Glauber dynamics of the Ising model with mixed couplings in a field on the centred square lattice

Every site of the centred square lattice (each corner site has 4 axial bonds and 4 diagonal bonds; each centre site has 4 diagonal bonds) has a spin + or −. A configuration's weight has a factor 2/3 per axial bond with equal spins, 6/5 per diagonal bond with equal spins and 5 per +. At rate 1 each site is redrawn given the rest. Bound the generator's least nonzero decay rate Δ, for all large periodic systems whose sides are multiples of 6 cells.

All bounds and ranges are rounded outwards (lower limits down, upper ones up). The percentage width comes from the printed bounds.

Dobrushin's bound. A one-site difference between two coupled copies heals at rate 1. It spreads to a neighbour no faster than its influence, the total variation by which it changes that neighbour's law. So Δ ≥ 1 − Σ influence. Throughout, outside neighbours are treated as independent, even if shared or adjacent, which only adds cases. A site's law, as one neighbour (the partner) changes, with one row for each value of its odds:
other neighbours | odds +:− without the partner | P(+) if the partner is +, − | influence (decimals rounded up)
corner site, axial bond (largest only):
axial +++, diagonal +++− | 32:15 | 64/109, 16/21 | 400/2289
axial +++, diagonal ++−− | 40:27 | 80/161, 20/29 | 900/4669
axial +++, diagonal +−−− | 250:243 | 500/1229, 125/206 | 0.2000
axial +++, diagonal −−−− | 3125:4374 | 3125/9686, 3125/6041 | 0.1947
axial ++−, diagonal −−−− | 3125:1944 | 3125/6041, 3125/4421 | 0.1896
corner site, diagonal bond (largest only):
axial ++++, diagonal +++ | 128:75 | 256/381, 64/109 | 0.0848
axial ++++, diagonal ++− | 32:27 | 64/109, 80/161 | 0.0903
axial ++++, diagonal +−− | 200:243 | 80/161, 500/1229 | 0.0901
axial ++++, diagonal −−− | 1250:2187 | 500/1229, 3125/9686 | 0.0843
axial +++−, diagonal −−− | 625:486 | 125/206, 3125/6041 | 0.0895
centre site, diagonal bond:
diagonal +++ | 216:25 | 1296/1421, 36/41 | 0.0340
diagonal ++− | 6:1 | 36/41, 5/6 | 11/246
diagonal +−− | 25:6 | 5/6, 125/161 | 55/966
diagonal −−− | 625:216 | 125/161, 3125/4421 | 0.0696
With the largest influences rounded up, weighting corner and centre sites 5:2 multiplies each term by the neighbour's weight over the site's, and 1 − max(4·1/5 + (8/5)·0.0696, 10·0.0903) gives Δ ≥ 0.0886.

Pairs. Minus the generator is a sum H of projectors hₓ = 1 − (conditional average over site x), which commute unless adjacent, so H² ≥ H + Σ{h,h′} over bonds. Also {h,h′} ≥ −c(th + h′/t) for any t > 0, with c the two sites' maximal correlation given the rest. The largest distinct values:
bond | their odds without each other | joint weights | c²
axial | 40:27, 250:243 | [[10000,14580], [10125,6561]] | 0.0385
axial | 250:243, 250:243 | [[62500,91125], [91125,59049]] | 0.0400
axial | 250:243, 3125:4374 | [[1562500,3280500], [2278125,2125764]] | 0.0389
axial | 250:243, 3125:1944 | [[1562500,1458000], [2278125,944784]] | 0.0379
diagonal | 128:75, 625:216 | [[32000,9216], [15625,6480]] | 0.00589
diagonal | 32:27, 625:216 | [[40000,11520], [28125,11664]] | 0.00628
diagonal | 200:243, 625:216 | [[250000,72000], [253125,104976]] | 0.00626
diagonal | 625:486, 625:216 | [[390625,112500], [253125,104976]] | 0.00622
So c ≤ 1/5 on axial bonds and 0.0793 on diagonal bonds. Then weighting corner and centre sites 14:5 multiplies each term by the neighbour's weight over the site's, and 1 − max(4·1/5 + (10/7)·0.0793, (56/5)·0.0793) gives Δ ≥ 0.0867.

Clusters. A semidefinite program shares the products in H² among the bonds and the connected sets of k sites, so that each set's Σb{h,h′} + Σah is ≥ 0 for every boundary. Then Δ ≥ 1 − Σa, summed over the sets that contain a site.
k | shapes | boundary cases | Δ ≥ (each a constant) | Δ ≥ (each a depends on the neighbours) | unknowns in the latter | seconds
2 | 2 | 290 | 0.0898 | 0.368 | 88 | 0.3
3 | 5 | 5908 | 0.214 | 0.461 | 471 | 19
Without the positive products of non-neighbours, k = 3 gives 0.456.

Upper bound. Δ ≤ ⟨H²⟩/⟨H⟩ for any test function. Take Σεₓuₓ, with u = 1, −1 on +, − and ε having phases in multiples of π/3 whose differences have mean cosine −1 on axial bonds and 0 on diagonal bonds (averaging over the pattern's symmetric images gives every such bond that mean), of size 4:1 on corner and centre sites. With dₓ = hₓuₓ, the ratio is 1 + 2Σ_bonds Re(ε*ε′)⟨dd′⟩/Σ_sites |ε|²⟨d²⟩. Each average lies between its extremes over all boundary conditions of a surrounding patch:
patch | ⟨d²⟩ corner | ⟨d²⟩ centre | ⟨dd′⟩ axial | ⟨dd′⟩ diagonal | Δ ≤
14 sites (0.07 s) | 0.452 to 0.831 | 0.383 to 0.467 | 0.047 to 0.119 | −0.034 to −0.0188 | 0.782
20 sites (1 s) | 0.529 to 0.785 | 0.41 to 0.449 | 0.054 to 0.109 | −0.0322 to −0.0204 | 0.735
Per cell, the last is 1 + (−64·0.054)/(16·0.785 + 0.449). So 0.461 ≤ Δ ≤ 0.735, a width of 37% of the upper bound.